Necessary and sufficient conditions for the finite-range well r²(1 − r)² to bind

In the continuum in three dimensions, H = −∇² − g v(r) (ħ = 1, mass ½), with v(r) = r²(1 − r)² for r < 1 and v = 0 beyond. For angular momenta ℓ = 0, 1, 2, 4, 5, 6 and 12, bound the coupling at which the first bound state appears.

Bounds and their coefficients are rounded outwards (lower bounds down, sufficient couplings up). The table of lower bounds and the errors come from the printed numbers.

With t = ln r and λ = ℓ + ½, a sector binds exactly when some w(t), which stands for √r times the radial function, has ∫(w′² + λ²w²) dt < g∫q w² dt, where q = r²v. Hölder's inequality and the sharp Sobolev inequality on the line then require g^p I(p) ≥ C(2λ)^(2p−1), with I(p) = ∫q^p dt and C = p^p Γ(p)²/((p − 1)^(p−1) Γ(2p)) (Glaser–Martin–Grosse–Thirring). p = 1 is Bargmann's condition.

I(1) = ∫₀¹ [r³ − 2r⁴ + r⁵] dr = 1/4 − 2/5 + 1/6 = 1/60 ≈ 0.0166667, so g ≥ 120λ
I(5/4) ≈ 0.00568321, so g ≥ 161.31λ^(6/5)
I(3/2) ≈ 0.00198413, so g ≥ 161.73λ^(4/3)
I(2) = ∫₀¹ [r⁷ − 4r⁸ + 6r⁹ − 4r¹⁰ + r¹¹] dr = 1/8 − 4/9 + 3/5 − 4/11 + 1/12 = 1/3960 ≈ 0.000252525, so g ≥ 145.32λ^(3/2)
I(3) = ∫₀¹ [r¹¹ − 6r¹² + 15r¹³ − 20r¹⁴ + 15r¹⁵ − 6r¹⁶ + r¹⁷] dr = 1/12 − 6/13 + 15/14 − 4/3 + 15/16 − 6/17 + 1/18 = 1/222768 ≈ 4.48898×10⁻⁶, so g ≥ 117.05λ^(5/3)
I(4) = ∫₀¹ [r¹⁵ − 8r¹⁶ + 28r¹⁷ − 56r¹⁸ + 70r¹⁹ − 56r²⁰ + 28r²¹ − 8r²² + r²³] dr = 1/16 − 8/17 + 14/9 − 56/19 + 7/2 − 8/3 + 14/11 − 8/23 + 1/24 = 1/11767536 ≈ 8.49796×10⁻⁸, so g ≥ 100.49λ^(7/4)
I(6) = ∫₀¹ [r²³ − 12r²⁴ + 66r²⁵ − 220r²⁶ + 495r²⁷ − 792r²⁸ + 924r²⁹ − 792r³⁰ + 495r³¹ − 220r³² + 66r³³ − 12r³⁴ + r³⁵] dr = 1/24 − 12/25 + 33/13 − 220/27 + 495/28 − 792/29 + 154/5 − 792/31 + 495/32 − 20/3 + 33/17 − 12/35 + 1/36 = 1/30040264800 ≈ 3.32887×10⁻¹¹, so g ≥ 83.185λ^(11/6)
p → ∞ is Hardy's bound. q peaks at r ≈ 0.667, where dq/dr = 4r³ − 10r⁴ + 6r⁵ vanishes, and q ≤ 16/729 gives g ≥ 729λ²/16.

The resulting lower bounds on g are:
ℓ | p = 1 | 5/4 | 3/2 | 2 | 3 | 4 | 6 | ∞
0 | 60.0 | 70.2 | 64.1 | 51.3 | 36.8 | 29.8 | 23.3 | 11.3
1 | 180 | 262 | 277.7 | 266 | 230 | 204 | 174 | 102
2 | 300 | 484 | 548 | 574.4 | 539 | 499 | 446 | 284
4 | 540 | 980 | 1201 | 1387 | 1435 | 1397 | 1310 | 922
5 | 660 | 1247 | 1570 | 1874 | 2005 | 1984 | 1893 | 1378
6 | 780 | 1524 | 1961 | 2408 | 2649 | 2659 | 2572 | 1925
12 | 1500 | 3341 | 4691 | 6422 | 7880 | 8350 | 8531 | 7119

Martin's s-wave condition is g² ∫v dr ∫r²v dr ≥ 1. Here ∫v dr = 1/3 − 1/2 + 1/5 = 1/30 ≈ 0.0333333 and ∫r²v dr = 1/5 − 1/3 + 1/7 = 1/105 ≈ 0.00952381, so g ≥ 56.1.

Any trial w gives a sufficient coupling, the left side's integral over the right's. Calogero's has a kink at r = R, and the Sobolev optimizers are smooth.
ℓ = 0: √min(r/R, R/r) with R = 0.59 gives 1/0.013015, or 76.9. √sech(ln(r/0.56)) gives (3π/8)/0.0157778, or 74.7.
ℓ = 1: min(r/R, R/r)^(3/2) with R = 0.61 gives 3/0.0088774, or 338. √sech(3 ln(r/0.59)) gives (9π/8)/0.0124359, or 284.3.
ℓ = 2: min(r/R, R/r)^(5/2) with R = 0.63 gives 5/0.0066364, or 754. sech(5 ln(r/0.6)/2) gives (20/3)/0.0113634, or 586.7.
ℓ = 4: min(r/R, R/r)^(9/2) with R = 0.64 gives 9/0.0043210, or 2083. sech²(9 ln(r/0.61)/4) gives (72/5)/0.00982642, or 1465.5.
ℓ = 5: min(r/R, R/r)^(11/2) with R = 0.65 gives 11/0.0036582, or 3007. sech²(11 ln(r/0.62)/4) gives (88/5)/0.00865140, or 2034.4.
ℓ = 6: min(r/R, R/r)^(13/2) with R = 0.65 gives 13/0.0031639, or 4109. sech²(13 ln(r/0.63)/4) gives (104/5)/0.00769029, or 2705.
ℓ = 12: min(r/R, R/r)^(25/2) with R = 0.66 gives 25/0.00172285, or 14511. sech⁵(5 ln(r/0.64)/2) gives (12800/231)/0.00646148, or 8576.

A validated node count gives the true thresholds, and relative errors are measured from the middle of its interval. The table has them for the better upper bound and for the best finite p above. Its last columns share out the latter's loss, unless that is negligible, between the two inequalities, in the true state (uncertified).
ℓ | between | upper bound's error | p | its error | Hölder's share | Sobolev's
0 | 71.57 and 71.58 | 4.4% | 5/4 | 1.9% | 85% | 15%
1 | 282.98 and 282.99 | 0.46% | 3/2 | 1.9% | 82% | 18%
2 | 584.32 and 584.33 | 0.41% | 2 | 1.7% | 82% | 18%
4 | 1456.26 and 1456.27 | 0.63% | 3 | 1.5% | 73% | 27%
5 | 2027.24 and 2027.25 | 0.35% | 3 | 1.1% | 77% | 23%
6 | 2688.5 and 2688.6 | 0.61% | 4 | 1.1% | 67% | 33%
12 | 8560.6 and 8560.7 | 0.18% | 6 | 0.35% | 69% | 31%